The four lowest ²D levels of Si¹¹⁺, by Lehmann's method

Si¹¹⁺ has three electrons around a clamped point nucleus of charge Z = 14. In the continuum, H = Σᵢ(pᵢ²/2 − 14/rᵢ) + Σᵢ<ⱼ 1/rᵢⱼ hartree. The sector ²D has spin 1/2, L = 2 and even parity, with multiplets at E₁ ≤ E₂ ≤ …. Enclose E₁, E₂, E₃ and E₄.

Bounds and ranges are rounded outwards (lower ends down, upper ends up), with c and η rounded up. Gaps and the last table's ranges come from the printed numbers.

For a large nuclear charge Z, first-order perturbation theory gives:
order as Z → ∞ | configuration | energy | at Z = 14
1 | 1s²3d | −(19/18)Z² + 0.8468Z | −195.03
2 | 1s²4d | −(33/32)Z² + 0.7498Z | −191.63
3 | 1s²5d | −(51/50)Z² + 0.7049Z | −190.05
4 | 1s²6d | −(73/72)Z² + 0.6805Z | −189.20
5 | 1s²7d | −(99/98)Z² + 0.6658Z | −188.68

Lehmann's method needs a proved count of the ²D levels below some ρ. Bazley's inequality 1/r₁₂ ≥ P(P r₁₂ P)⁻¹P gives solvable Hamiltonians below H, where P projects on pairs from a set of hydrogenic and compact Slater-type orbitals. All omitted orbitals of each l are lowered to the first of them (marked ≥) and feel no repulsion, so the lowest state that uses one is infinitely degenerate, and caps every bound.
orbitals | states | cap (core + omitted orbitals) | E₁ ≥ | E₂ ≥ | E₃ ≥ | E₄ ≥ | E₅ ≥
no repulsion | – | – | −206.889 | −202.125 | −199.92 | −198.723 | −198
1s, 3d–7d | 240 | ¹S + ≥8d at −191.132 | −197.727 | −194.195 | −192.551 | −191.656 | −191.132
1s, 3d–7d + 2 compact | 297 | ¹S + ≥8d at −189.587 | −196.183 | −192.650 | −191.006 | −190.110 | −189.587
1s, 3d–7d + 5 compact | 608 | ¹S + ≥8d at −189.241 | −195.830 | −192.300 | −190.659 | −189.764 | −189.241
1s, 3d–8d + 9 compact | 1704 | ¹S + ≥9d at −188.822 | −195.712 | −192.189 | −190.551 | −189.658 | −189.118
1s, 3d–8d + 25 compact | 11356 | ¹S + ≥9d at −188.727 | −195.560 | −192.055 | −190.434 | −189.551 | −189.018
1s, 3d–10d + 25 compact | 14594 | ¹S + ≥11d at −188.327 | −195.557 | −192.051 | −190.428 | −189.544 | −189.010

From above, 600 Gaussians exp(−Σ aᵢⱼ rᵢ·rⱼ) times (uₓ + iu_y)(vₓ + iv_y), with u and v linear in the rᵢ, projected on ²D, give E₁ ≤ −195.41118, E₂ ≤ −191.90921, E₃ ≤ −190.28824 and E₄ ≤ −189.4077. E₁ and E₂ are at least 3.3 apart; E₂ and E₃ are at least 1.4 apart; E₃ and E₄ are at least 0.74 apart; E₄ and E₅ are at least 0.39 apart. So exactly four levels lie below ρ = −189.010.

If (H − x)(H − ρ)/(H + c) is negative on a j-dimensional trial space, with H + c > 0, at least j levels lie between x and ρ. For normalized Ritz vectors ψᵢ with values Uᵢ, the inverse is needed only on Rᵢ = (H − Uᵢ)ψᵢ, and only from above (Goerisch). Split H into kinetic and potential energy, T + V. In this sector H ≥ −195.557, so a dilation gives 0.85T + V ≥ −195.557/0.85. Hence H + c ≥ 0.15(T + 40) for c = 236.1 ≥ 0.15 × 40 + 195.557/0.85. Heat kernels then give a matrix η ≥ ⟨Rᵢ,(T + 40)⁻¹Rⱼ⟩. As (ρ + c)/0.15 ≤ 314, level i loses about 314ηᵢᵢ/(ρ − Uᵢ) while that is well below the spacings. Otherwise a higher vector's loss can drag down the levels beneath it. The proved bounds solve the whole 4×4 problem, in ball arithmetic.
25 Gaussians (3.0 s):
  U₁ = −195.150, ‖R₁‖² = 6230, η₁₁ = 0.242, proved E₁ ≥ −235.0
  U₂ = −191.677, ‖R₂‖² = 5970, η₂₂ = 0.242, proved E₂ ≥ −219.0
  U₃ = −190.043, ‖R₃‖² = 6360, η₃₃ = 0.260, proved E₃ ≥ −209.1
  U₄ = −189.0717, ‖R₄‖² = 10100, η₄₄ = 0.366, proved E₄ ≥ −204.5
80 Gaussians (10 s):
  U₁ = −195.404, ‖R₁‖² = 1890, η₁₁ = 0.00722, proved E₁ ≥ −195.826
  U₂ = −191.901, ‖R₂‖² = 1890, η₂₂ = 0.00750, proved E₂ ≥ −195.08
  U₃ = −190.279, ‖R₃‖² = 1870, η₃₃ = 0.00728, proved E₃ ≥ −192.72
  U₄ = −189.398, ‖R₄‖² = 1900, η₄₄ = 0.00784, proved E₄ ≥ −191.80
250 Gaussians (66 s):
  U₁ = −195.41110, ‖R₁‖² = 294, loss ≈ 314 × 1.15×10⁻⁴/6.40 = 0.0056, proved E₁ ≥ −195.41675
  U₂ = −191.9091, ‖R₂‖² = 293, loss ≈ 314 × 1.20×10⁻⁴/2.90 = 0.013, proved E₂ ≥ −191.9222
  U₃ = −190.2881, ‖R₃‖² = 294, loss ≈ 314 × 1.24×10⁻⁴/1.28 = 0.030, proved E₃ ≥ −190.3189
  U₄ = −189.407, ‖R₄‖² = 295, loss ≈ 314 × 1.62×10⁻⁴/0.397 = 0.13, proved E₄ ≥ −189.535
600 Gaussians (320 s):
  U₁ = −195.41118, ‖R₁‖² = 65.0, loss ≈ 314 × 2.41×10⁻⁵/6.40 = 0.0012, proved E₁ ≥ −195.41237
  U₂ = −191.90921, ‖R₂‖² = 64.3, loss ≈ 314 × 3.14×10⁻⁵/2.90 = 0.0034, proved E₂ ≥ −191.91262
  U₃ = −190.28824, ‖R₃‖² = 69.2, loss ≈ 314 × 3.38×10⁻⁵/1.28 = 0.0083, proved E₃ ≥ −190.29657
  U₄ = −189.4077, ‖R₄‖² = 76.4, loss ≈ 314 × 4.37×10⁻⁵/0.398 = 0.034, proved E₄ ≥ −189.4422

Lower bounds with 600 Gaussians, and gaps relative to binding energies of about 8.00, 4.50, 2.88 and 2.00:
method | E₁ | E₂ | E₃ | E₄
comparison Hamiltonian | −195.557 (1.8%) | −192.051 (3.2%) | −190.428 (4.9%) | −189.544 (6.8%)
Lehmann without the weight 1/(H + c) | −382 (2300%) | −244.8 (1200%) | −214.0 (823%) | −205.4 (800%)
one vector, ρ = the next comparison level | −195.41328 (0.026%) | −191.91566 (0.14%) | −190.3024 (0.49%) | −189.4422 (1.7%)
one vector, ρ = the bound just proved for the level above | −195.41321 (0.025%) | −191.91516 (0.13%) | −190.3007 (0.43%) | −189.4422 (1.7%)
all four vectors together | −195.41237 (0.015%) | −191.91262 (0.076%) | −190.29657 (0.29%) | −189.4422 (1.7%)
For E₁, moving ρ from −192.051 to −189.010 by including the higher vectors narrows the gap by a factor of 1.8.

The ²D continuum starts at the lowest ¹S level of Si¹²⁺, which a separate calculation puts in [−187.4071, −187.4070]. The best enclosures follow, with each binding energy also written as 72/ν². The last two columns are the trial states', and uncertified.
i | Eᵢ | Eᵢ − E₁ | binding | ν | ⟨Σrᵢ⟩ | repulsion
1 | [−195.41237, −195.41118] | 0 | [8.0040, 8.0054] | [2.99898, 2.99926] | 1.09 | 11.10
2 | [−191.91262, −191.90921] | [3.4985, 3.5032] | [4.5021, 4.5057] | [3.9974, 3.9991] | 1.97 | 9.935
3 | [−190.29657, −190.28824] | [5.1146, 5.1242] | [2.8811, 2.8896] | [4.9916, 4.9991] | 3.09 | 9.396
4 | [−189.4422, −189.4077] | [5.968, 6.005] | [2.000, 2.036] | [5.946, 6.000] | 4.47 | 9.103